Sums of squares for the gap of a 6-state chain with a matrix-product ground state

On an infinite chain with the states |0⟩, |1⟩, |2⟩, |3⟩, |4⟩, |5⟩, Ω has amplitudes ⋯A(s₁)A(s₂)⋯, where
A(0) = [[1,0,0], [0,2,0], [0,0,−1]]
A(1) = [[0,1,0], [0,0,1], [0,0,0]]
A(2) = [[0,0,0], [2,0,0], [0,−1,0]]
A(3) = [[0,0,0], [1,0,0], [0,−2,0]]
A(4) = [[1,0,0], [0,0,0], [0,0,1]]
A(5) = [[0,0,1], [0,0,0], [0,0,0]]
In H = Σhᵢ, each h projects 2 adjacent sites on the kernel of their density matrix in Ω. Bound the bulk gap Δ.

All bounds are rounded outwards (lower ones down, upper ones up). The percentage width comes from the printed bounds, as does the percentage after “at least”, which is rounded down.

The entries of A(s₁)A(s₂) give the 2-site states that occur in Ω:
(1,1): |00⟩ + |04⟩ + 2|12⟩ + |13⟩ + |40⟩ + |44⟩
(1,2): |01⟩ + 2|10⟩ + |41⟩ − |52⟩ − 2|53⟩
(1,3): |05⟩ + |11⟩ + |45⟩ − |50⟩ + |54⟩
(2,1): 4|02⟩ + 2|03⟩ + 2|20⟩ + 2|24⟩ + |30⟩ + |34⟩
(2,2): 4|00⟩ − |12⟩ − 2|13⟩ + 2|21⟩ + |31⟩
(2,3): 2|01⟩ − |10⟩ + |14⟩ + 2|25⟩ + |35⟩
(3,1): −2|22⟩ − |23⟩ − 4|32⟩ − 2|33⟩
(3,2): |02⟩ + 2|03⟩ − 2|20⟩ − 4|30⟩ − |42⟩ − 2|43⟩
(3,3): |00⟩ − |04⟩ − |21⟩ − 2|31⟩ − |40⟩ + |44⟩
They span 9 of 36 dimensions. Products of length 2 span all 3×3 matrices and 3 sites have exactly 9 zero-energy states. So on any longer stretch those differ only by their end indices, and Ω is the infinite chain's only one. The range of h, split into the parts P that it does not mix, is the orthogonal complement, spanned by these orthogonal vectors (squared norms in brackets):
P₁: φ₁ = |15⟩ (1)
P₂: φ₂ = |51⟩ (1)
P₃: φ₃ = |55⟩ (1)
P₄: φ₄ = |04⟩ − |40⟩ (2); φ₅ = |04⟩ − |12⟩ − |31⟩ + |40⟩ (4); φ₆ = |00⟩ + |13⟩ − |21⟩ − 2|44⟩ (7); φ₇ = |04⟩ + |12⟩ − 4|13⟩ − 4|21⟩ + |31⟩ + |40⟩ (36); φ₈ = 4|00⟩ − 14|12⟩ + 11|13⟩ − 11|21⟩ + 14|31⟩ + 13|44⟩ (819)
P₅: φ₉ = |14⟩ − |35⟩ (2); φ₁₀ = |41⟩ + |52⟩ (2); φ₁₁ = |14⟩ − |25⟩ + |35⟩ (3); φ₁₂ = |41⟩ − |52⟩ + |53⟩ (3); φ₁₃ = 6|01⟩ − 2|14⟩ − 4|25⟩ − 2|35⟩ − |41⟩ + |52⟩ + 2|53⟩ (66); φ₁₄ = 6|10⟩ + |14⟩ + 2|25⟩ + |35⟩ − 2|41⟩ + 2|52⟩ + 4|53⟩ (66)
P₆: φ₁₅ = |03⟩ − |24⟩ + |43⟩ (3); φ₁₆ = |20⟩ − |24⟩ − |43⟩ (3); φ₁₇ = |02⟩ − |03⟩ − |20⟩ − |24⟩ + 2|34⟩ + |42⟩ (9); φ₁₈ = |03⟩ − |20⟩ + |30⟩ − |34⟩ + 2|42⟩ − |43⟩ (9); φ₁₉ = 5|02⟩ − 4|03⟩ − 2|24⟩ − 2|30⟩ − 6|34⟩ + |42⟩ + 2|43⟩ (90); φ₂₀ = 2|02⟩ − 4|20⟩ − 2|24⟩ + 5|30⟩ − |34⟩ − 6|42⟩ − 2|43⟩ (90)
P₇: φ₂₁ = |05⟩ − |11⟩ (2); φ₂₂ = |45⟩ + |50⟩ (2); φ₂₃ = |05⟩ + |11⟩ − |45⟩ + |50⟩ (4); φ₂₄ = |05⟩ + |11⟩ + |45⟩ − |50⟩ − 4|54⟩ (20)
P₈: φ₂₅ = |22⟩ − |33⟩ (2); φ₂₆ = |22⟩ − |32⟩ + |33⟩ (3); φ₂₇ = |22⟩ − 12|23⟩ + 2|32⟩ + |33⟩ (150)

The transfer map E(X) = ΣA(s)XA(s)ᵀ is [[2,1,1], [5,4,1], [0,5,2]] on X₁₁,X₂₂,X₃₃, [[2,1], [−4,−2]] on X₁₂,X₂₃ (likewise transposed) and 0 on X₁₃ (likewise transposed). From x⁶(x − 7)(x² − x + 3) = 0 its top eigenvalue is λ = 7, with left eigenvector L = diag(5, 5, 2) and right R = diag(2, 5, 5). The next in modulus is 1.732e^(±0.41πi), so the correlation length is 0.716.

Upper bound. Superpose, with phases zˣ = e^(ikx), the states in which site x has B in place of A, where B(0) = 3e₁₂ − e₂₃, B(1) = e₁₃, B(2) = 4e₁₁, B(3) = 2e₁₁, B(4) = 0, B(5) = 0 in matrix units eᵢⱼ. A term of H feels only the copies with B under it, and each φ with N ≠ 0 contributes:
φ | N = ⟨φ|BA + zAB⟩ | tr(N†LNR)/‖φ‖²
φ₄ | −3ze₁₂ − e₂₃ | 125
φ₅ | (−1+3z)e₁₂ + (−1−z)e₂₃ | 75 − 25 cos k
φ₆ | 3ze₁₂ + (1−4z)e₂₃ | 650/7 − (200/7) cos k
φ₇ | (−7+3z)e₁₂ + (−1−7z)e₂₃ | 75 − (175/9) cos k
φ₈ | 12ze₁₂ + (4−16z)e₂₃ | 800/63 − (3200/819) cos k
φ₉ | −e₁₃ | 25/2
φ₁₀ | ze₁₃ | 25/2
φ₁₁ | −e₁₃ | 25/3
φ₁₂ | ze₁₃ | 25/3
φ₁₃ | (−4+5z)e₁₃ | 1025/66 − (500/33) cos k
φ₁₄ | (5−8z)e₁₃ | 2225/66 − (1000/33) cos k
φ₁₅ | (−1+4z)e₁₁ + 2e₂₂ | 90 − (80/3) cos k
φ₁₆ | −2ze₁₁ + 6ze₂₂ + ze₃₃ | 950/3
φ₁₇ | (−1+6z)e₁₁ + (−1−6z)e₂₂ − ze₃₃ | 145 + 20 cos k
φ₁₈ | (−1+8z)e₁₁ + (2−3z)e₂₂ + ze₃₃ | 985/9 − (460/9) cos k
φ₁₉ | (−6+20z)e₁₁ + (−3−6z)e₂₂ − 4ze₃₃ | 1129/18 − (50/3) cos k
φ₂₀ | (−4−20z)e₁₁ + (2−9z)e₂₂ + 6ze₃₃ | 443/6 + (70/9) cos k
φ₂₅ | 6ze₂₁ | 180
φ₂₆ | 6ze₂₁ | 120
φ₂₇ | −30ze₂₁ | 60
The sum 161284/99 − (81100/429) cos k, over λ²tr(LR) = 2205, is the energy per site: 0.6531 at k = 0. Copies 0,1,2,3 sites apart overlap by 95/63, 160/441, 575/3087, 0, and the Fourier sum of all overlaps is the squared norm per site, 8045/3087. So Δ ≤ 0.251. The single mode Σₓe^(ikx)(Oₓ − ⟨O⟩)Ω with O = |0⟩⟨1| and k = π/2 gives 0.558. Optimizing B on 1, 2 sites (45, 270 parameters, 0.3 s) gives Δ ≤ 0.243, 0.223 at k = π/2.

Lower bounds. Let εₘ be the least nonzero level of m consecutive terms with open ends. Terms more than 1 apart commute, so their products are ≥ 0, and ‖h‖ ≤ 1. Squaring the block and adding its translates, as Knabe did, then gives Δ ≥ (mεₘ − 1)/(m − 1), which no length below makes positive. More flexibly, a semidefinite program makes Σᵢⱼhᵢhⱼ/(m − |i − j|) − γΣhᵢ/m + Y⊗1 − 1⊗Y ≥ 0 on the block, where Y acts on the excited states of m − 1 terms, within each class of strings that they connect. Over all translates Y cancels and only distant products are missing, so H² ≥ γH and Δ ≥ γ.
m | largest matrix | εₘ ≥ | unknowns in Y | γ | seconds
2 | 44 | 0.1102 | 76 | fails (≈ −0.14) | 0.1
3 | 232 | 0.1492 | 3254 | 0.197 | 19

What mattered at m = 3. Each version of that inequality is limited by a worst block state (uncertified), whose products at distance 0, 1, … add up to about the best γ, in units of its energy. With Y = 0 it has 23.5, 53.0, 23.5% of its energy on successive terms, whereas Y forces equal shares.
version | % of its energy in the leading parts of h | products by distance | γ
Y = 0 | P₆: 63, P₈: 20, P₄: 17 | 1.000, −1.296, 0.063 | none
no products beyond distance 1 | P₄: 38, P₆: 33, P₅: 17, P₈: 9, the rest: 3 | 1.0000, −0.9860 | 0.0139
full | P₆: 49, P₈: 24, P₄: 21, P₅: 5, the rest: 1 | 1.000, −0.861, 0.059 | 0.197
The best trial state puts ≈0, ≈0, ≈0, 21, 5, 51, <1, 23% of its energy in P₁, P₂, P₃, P₄, P₅, P₆, P₇, P₈.

So 0.197 ≤ Δ ≤ 0.223, a width of 12% of the upper bound. The level ε₃ ≤ 0.1493, with 24, 52, 24% of its energy on successive terms, lies at least 24% below Δ: the ends put it inside the bulk gap. A ring of 5 sites has gap 0.221 (uncertified).